Two-electron density-matrix bounds for diphosphane (H₂PPH₂), (14e, 12o)

The model geometry is C2h, with these bond lengths in Å: P1–P2 2.25; P1–H1, P1–H2, P2–H3, P2–H4 1.43. Angle: H1–P1–P2 93°. Dihedrals: H2–P1–P2–H3 −88°, H1–P1–P2–H3 180°. H is the Coulomb Hamiltonian of 14 electrons in the 12 natural orbitals of a ¹Ag CASSCF/cc-pVDZ solution, with 10 inner orbitals (4 ag, 1 bg, 1 au, 4 bu) kept full. This finite model is defined by its integrals in double precision, and its lower bounds say nothing about the continuum.

Orbitals (C2h labels; main atomic weights):
1 (ag): mainly s; P 3s 80%, H 1s 10%
2 (bu): mixed; P 3s 71%, P 3p 16%
3 (bu): mixed; P 3p 65%, H 1s 34%
4 (ag): mixed; P 3p 68%, H 1s 29%
5 (au): mixed; P 3p 52%, H 1s 46%
6 (bg): σ(P–H); H 1s 59%, P 3p 40%
7 (ag): σ(P1–P2); P 3p 87%, H 1s 11%
8 (bu): σ*(P1–P2); P 3p 87%, H 1s 9%
9 (au): mixed; H 1s 52%, P 3p 47%
10 (bg): mixed; P 3p 59%, H 1s 40%
11 (ag): σ*(P–H); H 1s 45%, P 3p 40%
12 (bu): σ*(P–P, P–H); H 1s 45%, P 3p 29%

The determinant Φ with occupations |222222200000⟩ lies at −683.7912 hartree. E is H's lowest singlet eigenvalue, in millihartree (mEh) from there, and −E will be called the correlation energy. How closely does each positivity condition bound E, and what does it forbid?

Energy bounds are rounded outwards (lower ones down, upper ones up). The gaps and percentages that follow come from the printed numbers, and are rounded down where marked ≥.

⟨H⟩ is linear in the one- and two-electron density matrices (the moments), so its minimum under conditions that every state obeys is a lower bound, here certified in interval arithmetic. The minimizing moments are called the optimum. With annihilators a, occupations n = a†a and their total N, ⟨B†B⟩ ≥ 0 for any linear combination B of monomials aa (D), a†a† (Q) or a†a (G). For aaa (T1) or a†aa (T2), the three-electron terms cancel in ⟨B†B + BB†⟩ ≥ 0. The moments are spin-invariant, and obey the sum rules ⟨X(N − 14)⟩ = ⟨XS_z⟩ = 0 for X = 1 or a†a. So the 14 electrons form 28 singlet and 63 triplet pairs, and the 10 holes 15 and 30. The 1,446 distinct moments fill blocks of these sizes.
operators | Ag | Bg | Au | Bu
D, Q, spin 0 | 26 | 16 | 16 | 20
D, Q, spin 1 | 14 | 16 | 16 | 20
G, spin 0 | 40 | 32 | 32 | 40
G, spin 1 | 40 | 32 | 32 | 40
T1, spin 1/2 | 148 | 138 | 138 | 148
T1, spin 3/2 | 52 | 58 | 58 | 52
T2, spin 1/2 | 448 | 416 | 416 | 448
T2, spin 3/2 | 200 | 196 | 196 | 200

H couples Φ by V = 79 mEh to a function with occupations |222222020000⟩ that lies Δ = 799 above it, so those two alone reach about Δ/2 − √(V² + Δ²/4) = −7.7. Full CI (42,756 ¹Ag functions) gives a state Ψ with the leading weights |222222200000⟩ 0.926, |222222020000⟩ 0.0091, |222211201100⟩ 0.0051, |222121201001⟩ 0.0025, |222112201010⟩ 0.0024, |221221201010⟩ 0.0024 and occupations 1.994, 1.992, 1.979, 1.974, 1.973, 1.970, 1.967, 0.040, 0.035, 0.029, 0.024, 0.023. Ψ proves E ≤ −87.954 and is numerically exact, so a lower bound's gap to that is its own slack. Among cheaper upper bounds, CISD (182 functions) gives −82.9, CISDT (1,389 functions) gives −83.4 and CISDTQ (6,322 functions) gives −87.830.

In the ladder, Pauli caps each spin orbital at one electron. An eigenvalue is the least value of a condition's mean square over B with coefficients of norm 1, and the last column has those below −10⁻⁵ of the next two conditions, at each optimum.
conditions | E ≥ | gap | gap over −E | seconds | eigenvalues
D | −13151 | 13063.046 | 14852% | 1.2 | Q −5.8, G −41
D+Pauli | −8604 | 8516.046 | 9682% | 1.0 | Q −1.0, G −12
DQ | −1548 | 1460.046 | 1660% | 1 | G −3.8, T1 −0.50
DG | −132.0 | 44.046 | 50% | 1.5 | Q −0.055, T1 −0.049
DQG | −108.7 | 20.746 | 24% | 1.7 | T1 −0.0097, T2 −0.015
DQG+T1 | −99.03 | 11.076 | 13% | 4.6 | T2 −0.0068
DQG+T2 | −88.292 | 0.338 | 0.38% | 42 | –
DQG+T1+T2 | −88.292 | 0.338 | 0.38% | 47 | –

D alone lets orbital 1 [mainly s] hold 4.93 electrons, and Pauli closes 35% of the D gap.

The D+Pauli optimum violates Q, for example on orbitals 3, 5 [mixed]. For B = a†₃↑a†₅↑, B†B = (1−n₃↑)(1−n₅↑) = 1 − n₃↑ − n₅↑ + n₃↑n₅↑ has the rounded mean 0.000 in Ψ, but −0.989 in that optimum. In all, Q closes 83% of the D+Pauli gap. Imposing this inequality alone gives E ≥ −8519, or 1.2% of the gain from Q. All of Q on these 2 orbitals gives E ≥ −8500, or 1.5% of that gain.

The DQ optimum violates G, for example on orbitals 9, 10 [mixed]. For B = a†₉↑a₁₀↑, B†B = (1−n₉↑)n₁₀↑ = n₁₀↑ − n₉↑n₁₀↑ has the mean 0.014 in Ψ, but −0.675 in that optimum. In all, G closes 99% of the DQ gap. Imposing this inequality alone gains next to nothing. All of G on these 2 orbitals gives E ≥ −1544, or 0.3% of the gain from G.

The DG optimum violates Q, for example on orbitals 3, 4 [mixed]. For B = a†₃↑a†₄↓, B†B = (1−n₃↑)(1−n₄↓) = 1 − n₃↑ − n₄↓ + n₃↑n₄↓ has the mean 0.002 in Ψ, but −0.005 in that optimum. In all, Q closes 53% of the DG gap. Imposing this inequality alone gains next to nothing. All of Q on these 2 orbitals gains next to nothing.

The DQG optimum violates T1, for example on orbitals 4 [mixed], 6 [σ(P–H)], 7 [σ(P1–P2)], 8 [σ*(P1–P2)] and 12 [σ*(P–P, P–H)]. Take B₁ = a₇↑a₆↓a₆↑, B₂ = a₈↓a₈↑a₄↑ and B₃ = a₁₂↓a₈↑a₇↑, with {B₁†, B₂} = 0 (braces are anticommutators).
rounded mean of | Ψ | DQG
{B₁†, B₁} = n₆↑n₆↓n₇↑ + (1−n₆↑)(1−n₆↓)(1−n₇↑) = 1 − n₆↑ − n₆↓ − n₇↑ + n₆↑n₆↓ + n₆↑n₇↑ + n₆↓n₇↑ | 0.9596 | 0.9622
{B₂†, B₂} = n₄↑n₈↑n₈↓ + (1−n₄↑)(1−n₈↑)(1−n₈↓) | 0.0223 | 0.0173
{B₃†, B₃} = n₇↑n₈↑n₁₂↓ + (1−n₇↑)(1−n₈↑)(1−n₁₂↓) | 0.0038 | 0.0006
{B₁†, B₃} = [n₇↑ + (1−n₇↑)]a†₆↑a†₆↓a₁₂↓a₈↑ = a†₆↑a†₆↓a₁₂↓a₈↑ | −0.0109 | −0.0299
{B₂†, B₃} = [n₈↑ + (1−n₈↑)]a†₄↑a†₈↓a₁₂↓a₇↑ = a†₄↑a†₈↓a₁₂↓a₇↑ | 0.0030 | 0.0041
For B = B₁ − 4B₂ + 19B₃, the last column gives ⟨B†B + BB†⟩ = 0.9622 + 16×0.0173 + 361×0.0006 − 38×0.0299 − 152×0.0041 = −0.3038, against 1.8180 in Ψ. In all, T1 closes 47% of the DQG gap. Imposing this 3×3 block alone gains next to nothing. All of T1 on these 5 orbitals gains next to nothing.

The DQG optimum violates T2, for example on orbitals 6 [σ(P–H)], 7 [σ(P1–P2)], 8 [σ*(P1–P2)] and 12 [σ*(P–P, P–H)]. Take B₁ = a†₆↓a₁₂↑a₇↑ and B₂ = a†₆↓a₈↑a₇↑.
rounded mean of | Ψ | DQG
{B₁†, B₁} = (1−n₆↓)n₇↑n₁₂↑ + n₆↓(1−n₇↑)(1−n₁₂↑) = n₆↓ − n₆↓n₇↑ − n₆↓n₁₂↑ + n₇↑n₁₂↑ | 0.0165 | 0.0169
{B₂†, B₂} = (1−n₆↓)n₇↑n₈↑ + n₆↓(1−n₇↑)(1−n₈↑) | 0.0037 | 0.0008
{B₁†, B₂} = [(1−n₆↓)n₇↑ − n₆↓(1−n₇↑)]a†₁₂↑a₈↑ = −(n₆↓ − n₇↑)a†₁₂↑a₈↑ | 0.0042 | 0.0058
In the last column the cross term's size exceeds the Cauchy–Schwarz limit √(0.0169×0.0008) = 0.0037. For B = B₁ − 2B₂, ⟨B†B + BB†⟩ = 0.0169 + 4×0.0008 − 4×0.0058 = −0.0031, against 0.0145 in Ψ. In all, T2 closes 98% of the DQG gap. Imposing this 2×2 block alone gains next to nothing. All of T2 on these 4 orbitals gains next to nothing.

T2 closes 97% of the DQG+T1 gap. Its eigenvalue −0.0068 at that optimum belongs to B = 0.27 a†₆↑a₉↑a₅↑ + 0.24 a†₆↓a₉↑a₅↓ + 0.22 a†₅↑a₉↑a₆↑ + 0.22 a†₅↓a₉↑a₆↓ + 0.22 a†₁₀↓a₉↓a₉↑ + …

The optima's moments, here and above, are uncertified. In this selection, n with no arrow counts both spins, and S is an orbital's spin.
rounded mean of | Ψ | DQG+T1+T2 | DQG+T1 | DQG | DQ
n₁ | 1.994 | 1.993 | 1.991 | 1.987 | 1.867
n₂ | 1.992 | 1.991 | 1.988 | 1.982 | 1.745
n₃ | 1.979 | 1.979 | 1.977 | 1.976 | 1.149
n₄ | 1.974 | 1.974 | 1.965 | 1.966 | 1.062
n₅ | 1.973 | 1.973 | 1.972 | 1.969 | 1.064
n₆ | 1.970 | 1.970 | 1.965 | 1.964 | 1.032
n₇ | 1.967 | 1.966 | 1.962 | 1.957 | 1.061
n₈ | 0.040 | 0.041 | 0.051 | 0.065 | 1.040
n₉ | 0.035 | 0.036 | 0.043 | 0.044 | 1.008
n₁₀ | 0.029 | 0.029 | 0.035 | 0.037 | 0.990
n₁₁ | 0.024 | 0.024 | 0.026 | 0.028 | 1.005
n₁₂ | 0.023 | 0.023 | 0.025 | 0.026 | 0.977
a†₈↑a†₈↓a₇↓a₇↑ | −0.097 | −0.097 | −0.100 | −0.106 | −0.264
a†₉↑a†₉↓a₆↓a₆↑ | −0.045 | −0.045 | −0.044 | −0.055 | −0.386
a†₉↑a†₉↓a₅↓a₅↑ | −0.038 | −0.038 | −0.042 | −0.039 | 0.331
S₉·S₁₀ | −0.007 | −0.007 | −0.006 | −0.005 | 0.877
S₅·S₆ | −0.006 | −0.006 | −0.004 | −0.003 | 0.542

So −88.292 ≤ E ≤ −87.954. CISD provably holds at least 82.9/108.7 ≥ 76.2% of the correlation energy by DQG, and 82.9/88.292 ≥ 93.8% by DQG+T1+T2.